A donor off centre in a square quantum well

An electron between hard walls at z = 0 and 0.75 has H = ½p² − 1/r, with r measured from z = 0.09375 on the axis, in effective atomic units. In the continuum, enclose E, the third level with L_z = 0, measured from (8/9)π².

Bounds are rounded outwards (lower ones down, upper ones up), with the costs Δ rounded down, and θ and the lowest K up. Percentages come from the printed bounds, and the one after “at most” is rounded up.

With ρ the distance in the plane, 1/r ≤ 1/ρ gives the two-dimensional level n = 5/2, E ≥ −2/25.

Subband n is sin(nπz/0.75). The next six subbands, 2, 3, 4, 5, 6 and 7, cost 3, 8, 15, 24, 35 and 48 times (8/9)π² more than the lowest, or at least Δ = 26.3, 70.1, 131, 210, 307 and 421. Hydrogen's ground state gives ⟨1/r⟩ ≤ √(2⟨K⟩) for the whole kinetic energy K. The ratio of that bound to K's excess over the threshold falls as K grows. So in the higher subbands it is greatest at their lowest K, about 35.1, where it's √70.2/26.3 ≤ θ = 0.32. So 0.68Δ is left after the attraction. Let V(ρ) be the elements of 1/r from the lowest subband, with V₁ the diagonal one. Keeping that subband alone, the planar well of depth V₁ bounds E from above. Completing a square with each higher subband's remaining cost gives the deeper well W = V₁ + ΣV²/(0.68Δ), which bounds it from below. The table shows three of the V. Its W sums five, unrounded, and charges the rest of the variance to the sixth Δ.
ρ | 1/ρ | V₁ | V to 2 | V to 3 | V to 4 | variance of 1/r | W | 1/ρ + 0.0001
0.03 | 33.3 | 5.22 | 3.6 | 2.6 | 1.8 | 26 | 6.15 | 33.3
0.06 | 16.7 | 4.57 | 2.6 | 1.4 | 0.77 | 9.6 | 4.99 | 16.7
0.1 | 10.0 | 3.99 | 1.8 | 0.72 | 0.28 | 4.0 | 4.19 | 10.0
0.3 | 3.33 | 2.46 | 0.49 | 0.013 | −0.0033 | 0.24 | 2.47 | 3.33
0.6 | 1.67 | 1.49 | 0.12 | −0.018 | 0.0022 | 0.014 | 1.49 | 1.67
1 | 1.00 | 0.956 | 0.032 | −0.0073 | 0.0016 | 0.0011 | 0.956 | 1.00
3 | 0.333 | 0.332 | 0.0014 | −3.8e-4 | 1.0e-4 | 2.1e-6 | 0.332 | 0.333
6 | 0.167 | 0.166 | 1.8e-4 | −4.9e-5 | 1.4e-5 | 3.3e-8 | 0.166 | 0.167
10 | 0.100 | 0.100 | 3.8e-5 | −1.1e-5 | 3.0e-6 | 1.6e-9 | 0.100 | 0.100
30 | 0.0333 | 0.0333 | 1.4e-6 | −4.0e-7 | 1.1e-7 | 2.2e-12 | 0.0333 | 0.0334
The last column is proved to exceed W, so E ≥ −0.0001 − 1²/(2·2.5²) ≥ −0.0801, which gains nothing. The mean squared separation along z is 0.5625·(43/192 − 0.5/π²) ≈ 0.09748, so far out V₁ ≈ 1/ρ − 0.0487/ρ³.

Fine staircases put V₁'s level between −0.067107 and −0.067030, so E ≤ −0.067030. All the V² add up to the variance of 1/r in the lowest subband, so W's sum can stop after a few terms, with the remainder charged to the next Δ:
terms | next Δ | lower | gap/binding | seconds
0 | 26.3 | −0.067468 | 0.65% | 0.7
1 | 70.1 | −0.067393 | 0.54% | 0.7
2 | 131 | −0.067382 | 0.53% | 0.7
3 | 210 | −0.067379 | 0.52% | 0.7
5 | 421 | −0.067377 | 0.52% | 0.6
So one subband misses at most 0.52% of the binding energy, which is taken at the upper bound. The staircases' own error is 22% of the last gap.

The one-subband state has ⟨ρ⟩ ≈ 11.3 and ⟨V₁⟩ ≈ 0.127, and ⟨V²⟩/Δ is 0.0043/26.3 ≈ 1.6e-4 for 2, 9.4e-4/70.1 ≈ 1.3e-5 for 3, 3.9e-4/131 ≈ 3.0e-6 for 4, 1.4e-4/210 ≈ 6.7e-7 for 5 and 3.7e-5/307 ≈ 1.2e-7 for 6 (uncertified).

Scaling the whole geometry, with each E measured from its own subband:
width | θ | lower | upper | gap/binding
0.225 | 0.096 | −0.0739156 | −0.0738461 | 0.094%
0.45 | 0.2 | −0.070506 | −0.070350 | 0.22%
0.6 | 0.26 | −0.068799 | −0.068560 | 0.35%
0.75 | 0.32 | −0.067377 | −0.067030 | 0.52%
0.9 | 0.39 | −0.066182 | −0.065689 | 0.75%